Two strictly correlated electrons in a double dot

In the continuous plane, the density ρ is a sum of normalized Gaussians ∝ exp(−a|r − R|²) with centres R on the z axis: weight 1.25 with a = 1 at z = 0 and weight 0.75 with a = 1 at z = 2. At distance d the two electrons repel with 1/d. V is the least mean repulsion of any plan, a joint distribution of their positions with density ρ.

Bounds on V are rounded outwards (lower ones down, upper ones up). Percentages come from the printed numbers.

Let s be the distance from the z axis. Each electron has ⟨z⟩ = 0.75, a variance of 1.438 in z, and ⟨s²⟩ = 0.5000. The mean d² is at most 4(1.438 + 0.5000), which would need a fixed centre of mass. As 1/d is falling and convex in d², V ≥ 0.359, which misses by 11% of V (in percentages, the best upper bound below stands for V). Independent electrons would repel by 0.939 (uncertified).

Putting them on opposite sides of the axis keeps ρ and maximizes d² = (z − z′)² + (s + s′)², which leaves a transport problem in the half-plane of (z, s). On a mesh, a plan that pairs cells gives an upper bound. A bilinear Kantorovich potential with u(r) + u(r′) ≤ 1/d everywhere gives V ≥ ∫ρu. Both allow for the curvature of 1/d, at most 2/d³, inside the cells, and for the density beyond the mesh.
cells | V ≥ | V ≤ | gap/V | time
18×6 | 0.367 | 0.412 | 11% | 0.3 s
30×10 | 0.3974 | 0.4072 | 2.4% | 0.6 s
48×16 | 0.40302 | 0.40587 | 0.70% | 2 s
72×24 | 0.40431 | 0.40541 | 0.27% | 16 s
108×36 | 0.40475 | 0.40522 | 0.12% | 190 s

Moving the dots, with their shapes fixed (72×24 cells):
centres | V ≥ | V ≤
0, 0.5 | 0.5499 | 0.5523
0, 1 | 0.5087 | 0.5107
0, 3 | 0.3236 | 0.3244

The rest is uncertified, from the finest mesh. For an electron at a given z, the table has the density per unit length, the mean number to its left, its partner's mean position and distance, u on and off the axis, and half the Hartree potential on the axis, which an independent partner would give. Only the potentials' slopes are comparable.
z | per length | number to the left | partner's z | distance | u, s = 0 | u, s = 0.6 | ½v_H
−1 | 0.26 | 0.10 | 1.2 | 2.4 | 0.149 | 0.128 | 0.84
−0.5 | 0.55 | 0.30 | 1.6 | 2.4 | 0.233 | 0.209 | 1.14
0 | 0.71 | 0.63 | 2.0 | 2.5 | 0.309 | 0.280 | 1.31
0.5 | 0.59 | 0.96 | 1.8 | 2.6 | 0.375 | 0.329 | 1.27
1 | 0.42 | 1.21 | −0.6 | 2.3 | 0.338 | 0.290 | 1.14
1.5 | 0.40 | 1.41 | −0.5 | 2.4 | 0.250 | 0.218 | 1.07
2 | 0.44 | 1.62 | −0.2 | 2.5 | 0.167 | 0.145 | 1.01
2.5 | 0.33 | 1.82 | 0.1 | 2.6 | 0.090 | 0.074 | 0.85
3 | 0.16 | 1.94 | 0.3 | 2.8 | 0.019 | 0.008 | 0.64

The plan has a correlation coefficient of −0.55 along the axis and −0.75 across it. Its mean d² is 6.213, against the limit of 7.75, and d has mean 2.484 and spread 0.21. With 1.21 electrons below z = 1, both lie on one side of it with probability 0.21; the least possible is 0.21, and independence gives 0.52.